Two bosons and an impurity in a one-dimensional trap

Two identical bosons A of mass 1 and an atom B of mass 1 move on a continuous line, each in a harmonic trap with ħ = ω = 1. Pairs repel by gδ(x − x′), with g(AA) = 2 and g(AB) = 2. E is the second level of even parity of the internal motion, without the centre of mass's ½.

Bounds are rounded outwards (lower ones down, upper ones up). Gaps come from the printed numbers.

In mass-scaled coordinates this is a plane oscillator, where a pair of reduced mass μ makes a δ line of strength γ = g√μ: 2√(1/2) = 1.4142 for AA and 2√(1/2) = 1.4142 for AB. Each ordering fills a wedge of angle φ, with cos²φ = (1/2) × (1/2)/1² = 1/4 (60.00°) for AAB and cos²φ = (1/2) × (1/2)/1² = 1/4 (60.00°) for ABA. Free levels are 1, 3, 3, 5, 5, 5, 7, 7, …, and hard cores on all three pairs give 1 + 180°/60.00° in ABA, so 3 ≤ E ≤ 4.

In the free states with (2, 0) and (0, 2) quanta along and across AA, √π V = 1.4142 × [[1, 0], [0, 1/2]] + 2 × 1.4142 × [[11/32, 9/32], [9/32, 19/32]] ≈ [[2.386, 0.795], [0.795, 2.386]], with eigenvalues 1.591 and 3.181, so first order estimates 3 + 1.591/√π = 3.898.

Weinstein weakens each line by letting it act on only n Hermite modes. With G their free resolvent, each negative eigenvalue of 1/γ + G(ε) is a level lifted above ε. Take ε = 3.2 and the mode exp(−x²/2), which leaves 2.7 for the motion across. On one line G = Γ(−1.1)/2Γ(−0.6) = −1.3139. Between lines √π G = Σⱼ C(2j, j) 4⁻ʲ cos²ʲφ/(2j + 1 − ε):
AA and AB: −1/2.2 − (1/8)/0.2 + (3/128)/1.8 + (5/1024)/3.8 + 0.00107/5.8 + …, so the whole series gives G = −0.6009
AB and the other AB: −1/2.2 − (1/8)/0.2 + (3/128)/1.8 + (5/1024)/3.8 + 0.00107/5.8 + …, so G = −0.6009.
On AA and the normalized sum of the AB modes (whose coupling to AA gains √2), 1/γ + G = [[0.7071 − 1.3139, −0.8498], [−0.8498, 0.7071 − 1.3139 − 0.6009]], with eigenvalues −1.81 and −0.0059. Of three free levels under 3.2, one can stay, so E ≥ 3.2. At 3.25, [[−0.314, −0.742], [−0.742, −0.839]] lifts one of three, too few.

Rayleigh–Ritz with polynomials in each wedge's polar coordinates gives upper bounds. Gaps are relative to the shift from 3, about 0.527.
n | trial functions | lower | upper | gap | time
1 | hard cores | 3.20 | 4.00 | 152% | 0.099 s
2 | 15 | 3.526 | 3.546 | 3.8% | 90 ms
4 | 45 | 3.5267548 | 3.5267605 | 0.0011% | 90 ms
8 | 91 | 3.52675485 | 3.52675488 | 5.7×10⁻⁶% | 0.14 s
So 3.52675485 ≤ E ≤ 3.52675488. Eight modes give 3.271 without AA (whose trial ⟨V⟩ is 0.189) and 3.338 without AB (whose trial ⟨V⟩ is 0.095).

The same methods enclose the other low levels of this symmetry.
level | free | bounds (lower at n = 8) | all cores hard
lowest | 1 | [2.4001, 2.4016] | 1 + 180°/60.00° ≈ 4.000 in AAB
third | 3 | [4.2274, 4.2312] | 3 + 180°/60.00° ≈ 6.000 in AAB
fourth | 5 | [5.444713, 5.444714] | 3 + 180°/60.00° ≈ 6.000 in ABA
fifth | 5 | [5.655046, 5.655047] | 1 + 360°/60.00° ≈ 7.000 in AAB
sixth | 5 | [6.1053, 6.1120] | 5 + 180°/60.00° ≈ 8.000 in AAB

Scaling all couplings:
g(AA), g(AB) | lower at n = 16 | upper
0.2, 0.2 | 3.0846472 | 3.0846473
1, 1 | 3.3380114 | 3.3380115
4, 4 | 3.7104191 | 3.7104193
20, 20 | 3.9339759 | 3.9339760